Bound states of a waveguide link with two leads

· · A · · B · · ↑
· · C · D E F G H
I J K L M N · ↓ ·
O P Q · R · · · ·
· S T · · · · · ·

The lettered columns are 1, 1, 2, 2, 1, 1, 2, 1 and 2 wide, and the rows, from the top, 1, 2, 1, 2 and 1 high. Each arrow continues its row or column to infinity. With hard walls, bound the eigenvalues λₙ of −∇² below the continuum.

Bounds are rounded outwards (lower ones down, upper ones up). Gaps and binding energies come from the printed numbers.

The leads are 1 and 2 wide, so the continuum's edge is π²/4 = 2.467401. Hersch's method gives each shared border its own number p, and adds p∫ψ² over that border to the energy on one side and −p∫ψ² on the other, which changes nothing in total. Each piece then separates into intervals with these Robin coefficients at their ends (∞ at walls), and λ₁ is at least the lowest piece's level. The table gives each interval's two coefficients and its ground state, with rounded constants and coordinates measured within the piece, and adds up the exact levels, each rounded down.

piece | x ends: ground state | y ends: ground state | level ≥
A | (∞, ∞): sin(πx/2) | (−1.39, ∞): sinh(1.12(1−y)) | 2.467 − 1.266 = 1.201
B | (∞, ∞): sin(πx) | (−2.96, ∞): sinh(2.94(1−y)) | 9.869 − 8.665 = 1.204
C | (∞, ∞): sin(πx/2) | (−1.13, 1.39): sinh(1.13(2−y) + 1.1) | 2.467 − 1.272 = 1.195
D | (∞, 0.28): sin(1.73x) | (−1.35, ∞): sinh(1.34(2−y)) | 2.996 − 1.789 = 1.207
E | (−0.28, 1.12): sin(0.639(1−x) + 0.52) | (0.48, 2.96): sin(0.888(2−y) + 0.29) | 0.408 + 0.787 = 1.195
F | (−1.12, 0.76): cosh(1.12(2−x) + 0.82) | (∞, ∞): sin(πy/2) | −1.266 + 2.467 = 1.201
G | (−0.76, 0.61): cosh(0.803(1−x) + 1.0) | (2.95, ∞): sin(1.36(2−y)) | −0.645 + 1.837 = 1.192
H | (−0.61, ∞): sinh(0.415(2−x)) | (∞, 1.13): sin(1.17y) | −0.173 + 1.367 = 1.194
I | (∞, −0.77): sin(0.812x) | (−0.81, ∞): sin(0.741(1−y)) | 0.659 + 0.548 = 1.207
J | (0.77, −0.48): sinh(0.269x + 0.37) | (−0.54, ∞): sin(1.12(1−y)) | −0.073 + 1.259 = 1.186
K | (0.48, 2.94): sin(0.887(2−x) + 0.29) | (−0.28, 1.13): sin(0.643(1−y) + 0.52) | 0.786 + 0.413 = 1.199
L | (−2.94, 1.3): cosh(2.94(2−x) + 0.47) | (∞, ∞): sin(πy) | −8.644 + 9.869 = 1.225
M | (−1.3, 1.07): cosh(1.32(1−x) + 1.1) | (2.94, 1.35): sin(1.71y + 0.53) | −1.742 + 2.929 = 1.187
N | (−1.07, ∞): sinh(0.461(1−x)) | (∞, −0.48): sin(1.19y) | −0.213 + 1.407 = 1.194
O | (∞, −1): x | (∞, 0.81): sin(1.10y) | 1.214
P | (1, −0.15): cos(0.735x − 0.94) | (1.3, 0.54): sin(0.804y + 0.55) | 0.540 + 0.646 = 1.186
Q | (0.15, ∞): sin(0.871(2−x)) | (0.85, 0.28): cos(0.658y − 0.91) | 0.758 + 0.432 = 1.190
R | (∞, ∞): sin(πx) | (∞, −2.94): sinh(2.94y) | 9.869 − 8.644 = 1.225
S | (∞, −0.15): sin(1.47x) | (∞, −1.3): sinh(0.978y) | 2.158 − 0.956 = 1.202
T | (0.15, ∞): sin(0.871(2−x)) | (∞, −0.85): sin(0.661y) | 0.758 + 0.436 = 1.194

The lead at G, with p = −2.95, has π² − 2.95² ≥ 1.167 and the lead at H, with p = −1.13, has π²/4 − 1.13² ≥ 1.190. So λ₁ ≥ 1.167.

Cutting off a lead 1.5 widths down with a Robin wall of coefficient κ leaves a tail that costs at least its threshold minus κ². So λₙ is at least the smaller of that and the cut region's n-th level, which finite elements bound by Lehmann–Goerisch. The same functions, with tails that decay at the rate κ, give upper bounds. Binding is the edge minus the upper bound.

n | widest lead's κ | lower | upper | binding/edge | gap/binding
1 | 1.1 | 1.25592 | 1.25593 | 49.1% | 0.00083%
2 | 0.5302 | 2.18607 | 2.18611 | 11.4% | 0.014%
3 | 0.295 | 2.38008 | 2.38030 | 3.53% | 0.25%

Neumann cuts at the arrows' tails (Robin ones in narrower leads) leave level 4 at or above 2.593, so exactly three levels lie below the edge. The maps give the trial probabilities in percent (uncertified), with the sign of ψ, or ± where both signs matter.

n = 1, with under 1% in the leads:
 ·  · <1  ·  · <1  ·  ·  ·
 ·  ·  2  · <1 <1 <1 <1 <1
 1  5 12 <1 <1 <1  ·  ·  ·
 4 27 45  · <1  ·  ·  ·  ·
 ·  1  3  ·  ·  ·  ·  ·  ·

n = 2, with 12% in the leads:
  ·   ·  <1   ·   ·  <1   ·   ·   ·
  ·   ·  <1   ·  +4 +13 +21 +18 +30
 <1  <1  <1  <1  +1  +1   ·   ·   ·
 <1  <1  <1   ·  <1   ·   ·   ·   ·
  ·  <1  <1   ·   ·   ·   ·   ·   ·

n = 3, with 18% in the leads:
  ·   ·  <1   ·   ·  <1   ·   ·   ·
  ·   ·  <1   · +11 +31 +13  −3 −18
 <1  <1  <1  <1  +3  +3   ·   ·   ·
 <1  <1  <1   ·  <1   ·   ·   ·   ·
  ·  <1  <1   ·   ·   ·   ·   ·   ·